Two-mode Dicke model of 20 + 5 qubits

Qubits with Pauli matrices X, Y, Z form groups of N = 20 and 5, and Σₛ sums over group s. They couple to two untruncated modes through q = a + a†, q′ = b + b† and yₛ = ΣₛXᵢ/√Nₛ. In units of a's quantum,
H = a†a + 2.25b†b + 0.75Σ₁Zᵢ + Σ₂Zᵢ + 0.5qy₁ + 0.4qy₂ − 0.6q′y₁ + 0.6q′y₂.
Enclose the ground energy E over all spin sectors, and ⟨q²⟩.

Bounds are rounded outwards (lower ones down, upper ones up), and product states' energies are rounded up. Gaps come from the printed numbers.

With |A|² = A†A, a†a = |a − a†|²/4 + q²/4 − 1/2, so the commuting coordinates x = (q, q′, y₁, y₂) have the potential xᵀKx/4, with K = [1, 0, 1, 0.8; 0, 2.25, −1.2, 1.2; 1, −1.2, 0, 0; 0.8, 1.2, 0, 0]. The qubits' splittings are Δ = 1.5, 2. If each group were an oscillator (Holstein–Primakoff), the squared frequencies would be the eigenvalues of diag(1, 2.25, 1.5, 2)(K + diag(0, 0, 1.5, 2)), so z⁴ − 12.3125z³ + 37.833125z² − 17.889375z − 1.9197 = 0 and z ≈ −0.0898, 0.694, 4.00, 7.71. A negative root means that ⟨X⟩ = 0 is unstable at large N, so there is no estimate. A product state with ⟨X⟩ = 0.444, 0.188, and each mode in its best Gaussian state, gives E ≤ −20.091. Ritz's method on 18240 permutation-symmetric states about ⟨X⟩ = 0 gives E ≤ −20.553, a gain of C ≈ 0.462.

From below, subtract |A|²/4 for one operator A on each mode and each qubit, as if the ground state were a Gaussian in x.
For a: A = (a − a†) + 0.668q + 0.033q′ + 0.587y₁ + 0.304y₂. Its commutator leaves (0.668 − 1)/2 = −0.166.
For b: A = 1.5(b − b†) + 0.05q + 1.378q′ − 0.595y₁ + 0.466y₂. Its commutator leaves (2.067 − 2.25)/2 = −0.0915.
For a qubit of group 1: A = −icY + 1.303(X − y₁/√20) + (0.62q − 0.419q′ + 0.996y₁ + 0.036y₂)/√20. Its own X has the weight 1.303 + (0.996 − 1.303)/20 = 1.28765, so c = 1.5/1.28765 ≈ 1.1649 makes the commutator supply 0.75Z. In the sum over the group, Σ(X − y/√N)² = N − y² and its cross terms cancel, so the group costs 20(c² + 1.303²)/4 ≤ 15.275.
For a qubit of group 2: A = −icY + 1.465(X − y₂/√5) + (0.406q + 0.415q′ + 0.046y₁ + 1.353y₂)/√5. Its own X has the weight 1.465 + (1.353 − 1.465)/5 = 1.4426, so c = 2/1.4426 ≈ 1.3864, and the cost is 5(c² + 1.465²)/4 ≤ 5.086.
Let W's rows be the linear forms in x that end each A. What is left of K is
K + diag(0, 0, 1.303², 1.465²) − WᵀW = [0.00204, 0.000346, 0.001438, 0.00199; 0.000346, 0.002241, −0.001227, 0.001409; 0.001438, −0.001227, 0.005083, 0.000728; 0.00199, 0.001409, 0.000728, 0.004748].
That is positive semidefinite, with the nonzero pivots 0.0020, 0.0022, 0.0031, 0.0023, so E ≥ −0.166 − 0.0915 − 15.275 − 5.086 = −20.6185.

With more digits, and with parts of W left out:
restriction | lower bound | gap/C | time
no x in the modes' A (adiabatic) | −21.717 | 2.5 | 20 ms
W diagonal | −22.390 | 4.0 | 20 ms
no q or q′ in the qubits' A | −21.077 | 1.1 | 20 ms
no y in the modes' A | −21.022 | 1.0 | 20 ms
no restriction | −20.612 | 0.13 | 20 ms

Re-optimized squares give H + 0.05q² ≥ −20.434 and H − 0.01q² ≥ −20.68. Subtracting E ≤ −20.553 and dividing shows 2.38 ≤ ⟨q²⟩ ≤ 12.7 in the ground state, where a's vacuum has 1.

With one thing changed, and C taken afresh in each row:
change | product state's ⟨X⟩ | its energy | oscillator estimate | E | gap/C
mode–qubit couplings × 0.25 | 0, 0 | −20.0000000 | −20.0212512 | [−20.0212319, −20.0212238] | 3.8e-4
× 0.5 | 0, 0 | −20.00000 | −20.09017 | [−20.08979, −20.08962] | 0.0019
× 0.75 | 0, 0 | −20.0000 | −20.2309 | [−20.2277, −20.2260] | 0.0075
× 1.5 | 0.921, 0.839 | −28.139 | unstable | [−28.547, −28.256] | 2.5
× 2 | 0.976, 0.95 | −44.815 | unstable | [−45.094, −44.856] | 5.8
each N × 4 | 0.444, 0.188 | −80.364 | unstable | [−80.907, −80.764] | 0.36
each N × 20 | 0.444, 0.188 | −401.821 | unstable | [−402.370, −402.212] | 0.40